Gap of a valence-bond solid of spins 3/2 and 2

An infinite chain repeats the sites A, B, C, D, E, F, of spins 3/2, 3/2, 3/2, 3/2, 2, 2. H = Σhᵢ has P(3) on AB, P(2) + (1/2)P(3) on BC, P(3) on CD, P(5/2) + (1/2)P(7/2) on DE, P(3) + (1/2)P(4) on EF and P(5/2) + (1/2)P(7/2) on FA, where P(J) projects two neighbours on total spin J. Bound the bulk gap Δ.

All bounds are rounded outwards (lower ones down, upper ones up). The percentage width comes from the printed bounds, as does the percentage after “at least”, which is rounded down.

The ground state Ω has n = 1, 2, 1, 2, 2, 2 spin-½ singlets on AB, BC, CD, DE, EF, FA, which caps J at 2, 1, 2, 3/2, 2, 3/2, and is unique by the AKLT argument. With x = Sᵢ·Sᵢ₊₁:
AB, CD: J = 0, 1, 2, 3 has x = −15/4, −11/4, −3/4, 9/4, so h = (4x + 15)(4x + 11)(4x + 3)/5760
BC: J = 0, 1, 2, 3 has x = −15/4, −11/4, −3/4, 9/4, so h = −(4x + 15)(4x + 11)(12x − 31)/3840
DE, FA: J = 1/2, 3/2, 5/2, 7/2 has x = −9/2, −3, −1/2, 3, so h = −(2x + 9)(x + 3)(16x − 55)/1260
EF: J = 0, 1, 2, 3, 4 has x = −6, −5, −3, 0, 4, so h = −(x + 6)(x + 5)(x + 3)(13x − 56)/5040

Upper bounds. The single mode ΣuᵢSᵢᶻΩ is orthogonal to Ω. Sᵢᶻ raises a bond's total spin J by at most 1, so the bond costs K|uᵢ − uᵢ₊₁|², with K the product of the top J's probability, the mean squared matrix element and the first penalty. Correlations are ⟨SᵢᶻSⱼᶻ⟩ = (Sᵢ+1)(Sⱼ+1)/3 times −n/(n+2) for each bond between.
bond | J: probability | squared element | K | −n/(n+2)
AB | 0: 1/6, 1: 5/12, 2: 5/12 | 2 → 3: 7/20 | 7/48 | −1/3
BC | 0: 3/8, 1: 5/8 | 1 → 2: 2/3 | 5/12 | −1/2
CD | 0: 1/6, 1: 5/12, 2: 5/12 | 2 → 3: 7/20 | 7/48 | −1/3
DE | 1/2: 1/2, 3/2: 1/2 | 3/2 → 5/2: 7/10 | 7/20 | −1/2
EF | 0: 1/5, 1: 9/20, 2: 7/20 | 2 → 3: 4/5 | 7/25 | −1/2
FA | 1/2: 1/2, 3/2: 1/2 | 3/2 → 5/2: 7/10 | 7/20 | −1/2
For uᵢ = (−1)ⁱ a cell has energy 1013/150 and squared norm 13594/429, so Δ ≤ 0.214. Multiplying uᵢ by 3, 2, 2, 3, 4, 4 on A, B, C, D, E, F changes these to 39707/600 and 272773/858, so Δ ≤ 0.209. Optimizing a plane wave that alters Ω's matrix-product tensors on 1, 2, 3 sites (26, 109, 397 parameters, 0.5 s) gives Δ ≤ 0.203, 0.171, 0.167 at a phase per cell of 0. On 2 sites, waves with Sᶻ = 0, 1, 2 give 0.171, 0.171, 0.425.

On three sites the penalized spins of the two bonds overlap by 6j symbols. The lowest sectors of h₁ + h₂ with several states in which both bonds can be penalized:
sites | total spin | bond spins | overlaps | least nonzero level
ABC | 3/2 | 3 × 2,3 | [[√35/20,1/20]] | 800E³ − 2000E² + 1529E − 364 = 0, E = 0.4962
ABC | 5/2 | 3 × 2,3 | [[√10/5,1/5]] | 50E³ − 125E² + 79E − 14 = 0, E = 0.3121
ABC | 7/2 | 3 × 2,3 | [[√3/2,1/2]] | 8E² − 20E + 9 = 0, E = (5 − √7)/4
CDE | 2 | 3 × 5/2,7/2 | [[3√21/35,√7/35]] | 350E³ − 875E² + 645E − 147 = 0, E = 0.4866
CDE | 3 | 3 × 5/2,7/2 | [[9√7/35,√70/35]] | 350E³ − 875E² + 528E − 84 = 0, E = 0.2581
CDE | 4 | 3 × 5/2,7/2 | [[√35/7,√14/7]] | 14E² − 35E + 16 = 0, E = (35 − √329)/28
DEF | 3/2 | 5/2,7/2 × 3 | [[3√21/35], [√7/35]] | 350E³ − 875E² + 645E − 147 = 0, E = 0.4866
DEF | 5/2 | 5/2,7/2 × 3,4 | [[13√14/70,3√30/70], [3√42/70,√10/70]] | 49000E⁴ − 147000E³ + 132325E² − 44930E + 4704 = 0, E = 0.1900
DEF | 7/2 | 5/2,7/2 × 3,4 | [[2√105/35,4/7], [√70/14,√6/14]] | 1960E³ − 5880E² + 5013E − 1233 = 0, E = 0.4387
BCD has the same least levels as ABC.
FAB has the same least levels as CDE.
EFA has the same least levels as DEF.
Over all sectors, listed or not, the nonzero levels are at least 0.312 on ABC and BCD; 0.258 on CDE and FAB; 0.1899 on DEF and EFA. As H² ≥ Σ(hᵢ + hᵢ₊₁)² − Σhᵢ², and h² is at most its largest weight times h, H² ≥ γH holds with γ, set by EF, equal to 0.1899 + 0.1899 − 1, which is not positive.

Lower bounds. Let εₘ be the least nonzero level of m consecutive terms with open ends. Terms more than 1 apart commute, so their products are ≥ 0, and ‖h‖ ≤ 1. Squaring the block and adding its translates, as Knabe did, then gives Δ ≥ (mεₘ − 1)/(m − 1), which no length below makes positive. Gosset and Mozgunov's weights j(m + 1 − j) on the terms give (35/32)(ε₅ − 1/7) at m = 5. More flexibly, a semidefinite program makes Σᵢⱼhᵢhⱼ/(m − |i − j|) − γΣhᵢ/m + Y⊗1 − 1⊗Y ≥ 0 on the block, where Y acts on the excited states of m − 1 terms, within each total spin. Over all translates Y cancels and only distant products are missing, so H² ≥ γH and Δ ≥ γ.
m | largest matrix | εₘ ≥ | its total spin and sites | Gosset–Mozgunov | unknowns in Y | γ | seconds
2 | 4 | 0.1899 | 5/2, DEF | none | 10 | fails (≈ −0.43) | 0.07
3 | 13 | 0.1762 | 1, DEFA | none | 126 | 0.0762 | 0.4
4 | 46 | 0.1752 | 5/2, CDEFA | none | 1576 | 0.156 | 2
5 | 160 | 0.1788 | 1, CDEFAB | 0.0393 | – | not run | 0.5

What mattered at m = 4. Each version of that inequality is limited by a worst block state (uncertified), whose products at distance 0, 1, … add up to about the best γ, in units of its energy. With Y = 0 it has 15, 35, 35, 15% of its energy on successive terms (averaged over degenerate states), whereas Y forces equal shares, on average over where the block starts.
version | % of its energy in the leading parts of h | products by distance | γ
Y = 0 | EF(3): 38, DE(5/2): 22, FA(5/2): 22, AB(3): 6, the rest: 12 | 0.966, −1.130, 0.133, 0.004 | none
no products beyond distance 1 | EF(3): 25, DE(5/2): 19, FA(5/2): 19, AB(3): 11, the rest: 26 | 0.961, −1.052 | none
full | EF(3): 29, DE(5/2): 19, FA(5/2): 19, AB(3): 11, the rest: 22 | 0.978, −0.946, 0.118, 0.006 | 0.156

So 0.156 ≤ Δ ≤ 0.167, a width of 6.6% of the upper bound. The bound from the best explicit u above is too high by at least 25%.